Hooke's atom, between two solvable couplings

Two electrons in ℝ³ have H = ½(p₁² + p₂² + r₁² + r₂²) + V in oscillator units, with V = 1/r at distance r. In atomic units that is ω = 1. E is the lowest level with relative angular momentum 0 (a singlet) and an unexcited centre of mass.

Bounds are rounded outwards (lower ones down, upper ones up), and λ's fraction of the way between the solvable couplings is rounded down. Relative errors come from the printed numbers.

Write the state as f(r) times the free exp(−r²/4). On f, H = 3 + K + V, and means ⟨…⟩ have the weight r² exp(−r²/2). Here Krᵏ = k rᵏ − k(k + 1) rᵏ⁻². With V = λ/r and ε = E − 3, f = Σcₖrᵏ needs k(k + 1)cₖ = λcₖ₋₁ + (k − 2 − ε)cₖ₋₂, with c₀ = 1.

At λ = 0, f = 1 has ε = 0.

To end at degree 1 the series needs ε = 1, and then c₁ = (1/2)λ and c₂ = −1/6 + (1/12)λ². The largest zero of c₂, λ² = 2, λ ≈ 1.41421, gives the nodeless ground state f ≈ 1 + 0.7071r.

ε(λ) is concave, being a minimum of linear functions, and λ = 1 lies at least 0.70710 of the way from 0 to 1.41421, so ε ≥ 0.70710 ≥ 0.707. The two exact states, used as trial states, give the tangents 1 × 0.79788 ≤ 0.7979 and 1 − 0.41421 × 0.63278 ≤ 0.7379, whose slopes are their means of 1/r. The chord can be rescaled. Give the first problem 0.32 of the relative kinetic energy and 0.205 of the trap, and the second the rest. They use 1.41421(0.68³ × 0.795)^¼ ≈ 1.0000 of λ, so ε ≥ (3/2)√(0.32 × 0.205) + (5/2)√(0.68 × 0.795) − 3/2 ≥ 0.7223.

At λ = 1 itself, take ε = 0.5, the best from a scan, and stop at degree 1, working with exact coefficients and rounding only for display:
f ≈ 1 + 0.5r
(K + V − 0.5)f ≈ 0.2500r.
Both are positive, so Barta gives ε ≥ 0.5.

⟨Krᵏ⟩ = 0 and ⟨r⟩ = μ = 2√(2/π) ≈ 1.595769 give ⟨r²⟩ = 3. So Barta's unrounded f has ⟨f²⟩ ≈ 3.3458, mean 0.5 + 0.231320 and variance 0.002532. The second level is 2 at λ = 0, and it rises with λ, so Temple subtracts 0.002532/(2 − 0.731320).

Against the estimate ε ≈ 0.73012095 from 14 powers:
method | ε | relative error
chord | ≥ 0.707 | 3.2%
rescaled chord | ≥ 0.7223 | 1.1%
series of degree 1 | ≥ 0.5 | 32%
Temple | ≥ 0.72932 | 0.11%
better tangent | ≤ 0.7379 | 1.1%
mean of Barta's f | ≤ 0.7314 | 0.18%
Hence 3.72932 ≤ E ≤ 3.7314.